Lowest level of a quantum-well structure with 250 meV barriers

In this cross-section the outer rectangles reach to infinity. The inner columns are 6, 6 and 4 nm wide, and the inner rows, from the top, 4, 6 and 8 nm high.

  1    2    3    4    5
 [6]  [7]  [8]   9   10
 11  [12] [13] [14]  15
 16   17  [18] [19]  20
 21   22  [23]  24   25

Brackets mark the well material, with V = 0 and effective mass m = 0.067. Elsewhere V = 250 meV and m = 0.092. Bound the lowest level E of −∇·c∇ + V in the plane, where c = (38.1/m) meV·nm², and its binding energy below the continuum of the quantum wells. Then bound the probabilities of some well-occupied rectangles.

Bounds, including those on the binding energy and probabilities, are rounded outwards (lower ones down, upper ones up). Gaps, binding energies and the probabilities' ranges come from the printed bounds.

In meV and nm, c = 568.7 in the well and 414.1 outside. Motion along any one column or row costs at least that line's one-dimensional lowest level ε.

line | well widths | ε ≥
column 1, 6, 11, 16, 21 | 4 nm | 96.2
column 2, 7, 12, 17, 22 | 10 nm | 30.5
column 3, 8, 13, 18, 23 | unbounded | 0
column 4, 9, 14, 19, 24 | 14 nm | 18.2
column 5, 10, 15, 20, 25 | no well | 250
row 1, 2, 3, 4, 5 | no well | 250
row 6, 7, 8, 9, 10 | unbounded | 0
row 11, 12, 13, 14, 15 | 16 nm | 14.6
row 16, 17, 18, 19, 20 | 10 nm | 30.5
row 21, 22, 23, 24, 25 | 6 nm | 61

The outermost lines put the continuum's edge between 61.067 and 61.068. With ε as the potential along the other axis, and the smaller c throughout, the adiabatic bound is E ≥ 20.7 by columns and 26.0 by rows. Hard walls around a 10×14 nm rectangle give E ≤ 568.7×37π²/2450 ≤ 84.8, too high to show binding.

Hersch's method gives each shared border its own number p, and adds p∫ψ² over that border to the energy on one side and −p∫ψ² on the other, which changes nothing in total. Each rectangle then separates into intervals with these Robin coefficients at their ends (c∂ψ/∂n + pψ = 0), and E is at least the lowest rectangle's level. The table gives each interval's two coefficients and its ground state, with rounded constants and coordinates measured within the rectangle, and adds up the exact levels, each rounded down.

rectangle | x ends: ground state | y ends: ground state | level ≥
1 | (open, −82): exp(0.198x) | (−286, open): exp(−0.691y) | 250 − 16.3 − 197.6 = 36.1
2 | (82, −14): sin(0.124x + 0.56) | (−302, open): exp(−0.729y) | 250 + 6.3 − 220.3 = 36.0
3 | (14, 232): sin(0.224(6−x) + 0.38) | (−312, open): exp(−0.753y) | 250 + 20.6 − 235.1 = 35.5
4 | (−232, 206): cosh(0.561(4−x) + 1.4) | (−188, open): exp(−0.454y) | 250 − 130.4 − 85.4 = 34.2
5 | (−206, open): exp(−0.497x) | (−216, open): exp(−0.522y) | 250 − 102.5 − 112.7 = 34.8
6 | (open, −148): exp(0.260x) | (108, 286): cos(0.359y − 0.49) | −38.6 + 73.3 = 34.7
7 | (148, −24): sin(0.132x + 0.47) | (−46, 302): sin(0.207(4−y) + 0.37) | 9.9 + 24.2 = 34.1
8 | (24, 206): sin(0.208(6−x) + 0.52) | (−78, 312): sin(0.133(4−y) + 0.24) | 24.6 + 10.0 = 34.6
9 | (−206, 186): cosh(0.498(4−x) + 1.5) | (−214, 188): cosh(0.518(4−y) + 1.4) | 250 − 102.9 − 111.1 = 36.0
10 | (−186, open): exp(−0.449x) | (−232, 216): cosh(0.561(4−y) + 1.7) | 250 − 83.6 − 130.2 = 36.2
11 | (open, −280): exp(0.676x) | (252, −108): sinh(0.250y + 0.44) | 250 − 189.4 − 26.0 = 34.6
12 | (280, −52): sin(0.109x + 0.22) | (180, 46): cos(0.220y − 0.96) | 6.7 + 27.4 = 34.1
13 | (52, 70): cos(0.179x − 0.47) | (32, 78): cos(0.168y − 0.32) | 18.2 + 16.0 = 34.2
14 | (−70, 310): sin(0.156(4−x) + 0.28) | (4, 214): sin(0.190(6−y) + 0.47) | 13.8 + 20.5 = 34.3
15 | (−310, open): exp(−0.749x) | (−2, 232): sin(0.201(6−y) + 0.34) | 250 − 232.1 + 16.6 = 34.5
16 | (open, −158): exp(0.382x) | (8, −252): cosh(0.609y + 0.032) | 250 − 60.3 − 153.4 = 36.3
17 | (158, −238): cosh(0.575x + 0.80) | (6, −180): cosh(0.435y + 0.033) | 250 − 136.9 − 78.6 = 34.5
18 | (238, 50): sin(0.236x + 0.51) | (110, −32): sin(0.0675y + 0.34) | 31.6 + 2.5 = 34.1
19 | (−50, 306): sin(0.200(4−x) + 0.36) | (218, −4): sin(0.145y + 0.36) | 22.7 + 11.9 = 34.6
20 | (−306, open): exp(−0.739x) | (236, 2): sin(0.165y + 0.28) | 250 − 226.2 + 11.2 = 35.0
21 | (open, −298): exp(0.720x) | (open, −8): exp(0.0193y) | 250 − 214.5 − 0.2 = 35.3
22 | (298, −298): exp(0.720x) | (open, −6): exp(0.0145y) | 250 − 214.5 − 0.1 = 35.4
23 | (298, 202): sin(0.313x + 0.54) | (open, −110): exp(0.193y) | 55.8 − 21.3 = 34.5
24 | (−202, 182): cosh(0.489(4−x) + 1.5) | (open, −218): exp(0.526y) | 250 − 99.0 − 114.8 = 36.2
25 | (−182, open): exp(−0.439x) | (open, −236): exp(0.570y) | 250 − 80.0 − 134.5 = 35.5

Hence E ≥ 34.1, set by rectangles 7, 12 and 18. Subdividing tightens this. Each row below uses the optimal p on its grid for the lower bound, and Rayleigh–Ritz with piecewise biquadratic functions for the upper one. Those end in exponential tails.

parts per inner side | per open side | numbers p | lower | upper | gap/binding | time
1 | 1 | 40 | 34.37 | 36.63 | 8.9% | 9 ms
2 | 2 | 180 | 35.22 | 35.85 | 2.5% | 30 ms
4 | 4 | 760 | 35.57 | 35.74 | 0.67% | 80 ms
8 | 8 | 3120 | 35.681 | 35.722 | 0.16% | 0.4 s
16 | 17 | 13284 | 35.710 | 35.721 | 0.043% | 2.2 s

It binds by 25.346 to 25.358 meV (the table divides by the first), where the adiabatic bound allows 35.1 and the certificate 27.0.

Add a potential ±v where the ground state has probability P. As a trial state it gives E(±v) ≤ E ± vP, so with E ≤ 35.721, Hersch's lower bounds on E(+v) and E(−v) confine P.

place | v | E(+v) ≥ | E(−v) ≥ | proved range of P | best trial state
13 | 2 | 36.287 | 35.061 | 28.3% to 33.0% | 30.7%
18 | 2 | 36.117 | 35.225 | 19.8% to 24.8% | 22.3%
12 | 5 | 36.239 | 35.058 | 10.3% to 13.3% | 11.8%
19 | 5 | 36.121 | 35.197 | 8.0% to 10.5% | 9.2%
the barrier | 5 | 35.859 | 35.499 | 2.7% to 4.5% | 3.6%